Cutting a seven-site cluster with 10 bonds into fragments: lower bounds in the Hubbard model

The seven sites have one orbital each, and the 10 bonds are 1–2–3–4–5–6, 1–4, 1–6, 2–4, 2–5 and 4–7. The Hamiltonian is H = −t Σ hᵢⱼ + U Σ nᵢ↑nᵢ↓, where hᵢⱼ = Σσ (c†ᵢσ cⱼσ + h.c.) hops along a bond. Here t = 1 and U = 3, so energies are in units of t.

We bound E₀, the lowest energy of this finite lattice model with four electrons, using interacting pieces of at most six sites.

Bounds are rounded outwards (lower ones down, upper ones up), unless marked “about”. Gaps and percentages come from the printed numbers.

From above, the best determinant found, which breaks spin symmetry with |n↑ − n↓| up to 0.78, gives −6.755 and a Lanczos vector of spin 0 over 441 determinants gives E₀ ≤ −7.109, with a hopping energy of −7.86. For a lower bound, put xᵢ = nᵢ − 1 and qᵢ = xᵢ²/2. Since Σxᵢ = −3, the on-site terms equal 3Σqᵢ − 4.5, and any multiple μ(Σxᵢ + 3) can be subtracted. If H is cut into pieces, E₀ is at least the sum of their lowest eigenvalues, each taken over all electron numbers N and spins S (Anderson's bound).

Start with the bonds. Each term is shared equally among those of the 10 pieces that contain it. Here μ = −3.6, which leaves a constant of 6.3. Like pieces share a row.

piece | how many | N, S | energy ≥
−h₁₂ + q₁ + 0.75q₂ + 1.2x₁ + 0.9x₂ | 2 | 2, 0 | −1.625
−h₁₄ + q₁ + 0.6q₄ + 1.2x₁ + 0.72x₄ | 2 | 2, 0 | −1.678
−h₁₆ + q₁ + 1.5q₆ + 1.2x₁ + 1.8x₆ | 2 | 1, 1/2 | −1.891
−h₂₃ + 0.75q₂ + 1.5q₃ + 0.9x₂ + 1.8x₃ | 1 | 1, 1/2 | −1.822
−h₂₄ + 0.75q₂ + 0.6q₄ + 0.9x₂ + 0.72x₄ | 1 | 2, 0 | −1.697
−h₃₄ + 1.5q₃ + 0.6q₄ + 1.8x₃ + 0.72x₄ | 1 | 1, 1/2 | −1.784
−h₄₇ + 0.6q₄ + 3q₇ + 0.72x₄ + 3.6x₇ | 1 | 1, 1/2 | −2.566

So E₀ ≥ 6.3 − 2×1.625 − 2×1.678 − 2×1.891 − 1.822 − 1.697 − 1.784 − 2.566 = −11.957. The pieces' ground states disagree: ⟨q₄⟩ is 0.089 in {4, 7} but 0.211 in {4, 5} (the symmetry-averaged trial state has 0.245). Moving a little of a term to the piece where it contributes the higher energy raises the sum.

The next table tunes the shares, then adds a free-electron piece that spans the whole graph (its minimum is −Σ|one-electron levels|), and then lets overlapping pieces trade terms Sᵢ·Sⱼ, xᵢxⱼ and longer hops that cancel in the sum. Each entry has its own tuned μ. A piece that lies inside a larger one is dropped.

pieces | how many | sites in each | equal | tuned | free piece | trades | gap/hopping energy | seconds
bonds | 10 | 2 | −11.940 | −11.443 | −8.075 | −8.075 | 12% | 0.6
stars (a site and its neighbours) | 4 | 3–6 | −8.839 | −7.917 | −7.500 | −7.383 | 3.5% | 2.3
connected triples | 18 | 3 | −11.478 | −10.890 | −7.909 | −7.659 | 7.0% | 1.8
connected sets of four | 21 | 4 | −9.962 | −8.960 | −7.821 | −7.489 | 4.8% | 4.8

For the stars, the three steps remove 53%, 24% and 7% of the equal shares' gap. Without the free piece, the tuned bonds, connected triples and connected sets of four do worse than simply dropping U, which gives about −8.36.

Here is a whole certificate on the stars, with the shares from the column “trades” rounded. Here μ = −1.66, which leaves a constant of 0.48. Copies are images under the symmetry (1↔5). A piece's slack is its mean in the symmetry-averaged trial state less its bound.

piece | copies | N, S | energy ≥ | slack
−0.53(h₁₂ + h₂₅) + 0.21(h₁₃ + h₃₅) − 0.59(h₁₄ + h₄₅) + 0.1h₁₅ + 0.06(h₁₇ + h₅₇) − 0.89h₂₃ − 0.72h₂₄ + 0.03h₂₇ − 0.87h₃₄ + 0.01h₃₇ − 0.96h₄₇ + 1.27(q₁ + q₅) + 2.88q₂ + 3(q₃ + q₇) + 2.9q₄ + 0.77(x₁ + x₅) + 1.94x₂ + 1.7x₃ + 1.93x₄ + 1.66x₇ + 0.1(x₁x₂ + x₂x₅) + 0.09(x₁x₄ + x₄x₅) + 0.21x₁x₅ + 0.04x₂x₄ + 0.06(S₁·S₂ + S₂·S₅) − 0.02(S₁·S₄ + S₄·S₅) − 0.01S₁·S₅ + 0.04S₂·S₄ | 1 | 4, 0 | −4.461 | 0.063
−0.11h₁₂ − 0.13h₁₄ − 0.24h₁₆ + 0.05h₂₆ + 0.09h₄₆ + 1.1q₁ + 0.06q₂ + 0.05q₄ + 0.29q₆ + 0.78x₁ − 0.01x₂ + 0.37x₆ − 0.1x₁x₂ − 0.09x₁x₄ + 0.07x₁x₆ − 0.02x₂x₄ − 0.06S₁·S₂ + 0.02S₁·S₄ + 0.35S₁·S₆ − 0.02S₂·S₄ | 2 | 2, 0 | −0.551 | 0.020
−0.03h₁₅ − 0.29(h₁₆ + h₅₆) + 0.63(q₁ + q₅) + 2.42q₆ + 0.18(x₁ + x₅) + 0.7x₆ − 0.21x₁x₅ − 0.07(x₁x₆ + x₅x₆) + 0.01S₁·S₅ − 0.35(S₁·S₆ + S₅·S₆) | 1 | 1, 1/2 | −0.174 | 0.087
−0.36(h₁₂ + h₂₅) − 0.21(h₁₃ + h₃₅) − 0.28(h₁₄ + h₂₄ + h₄₅) − 0.07h₁₅ − 0.47(h₁₆ + h₅₆) − 0.06(h₁₇ + h₅₇) − 0.11h₂₃ − 0.1h₂₆ − 0.03h₂₇ − 0.13h₃₄ − 0.01h₃₇ − 0.18h₄₆ − 0.04h₄₇ − 0.07(x₁ + x₅) − 0.26x₂ − 0.04x₃ − 0.27x₄ + 0.22x₆ | 1 | free | −2.160 | 0.117

So E₀ ≥ 0.48 − 4.461 − 2×0.551 − 0.174 − 2.160 = −7.417. The slacks of all copies add up to 0.307, which is this certificate's gap up to rounding, and 38% of that lies in the free piece. The best entry in the table of all the cuts gives −7.383 ≤ E₀ ≤ −7.109.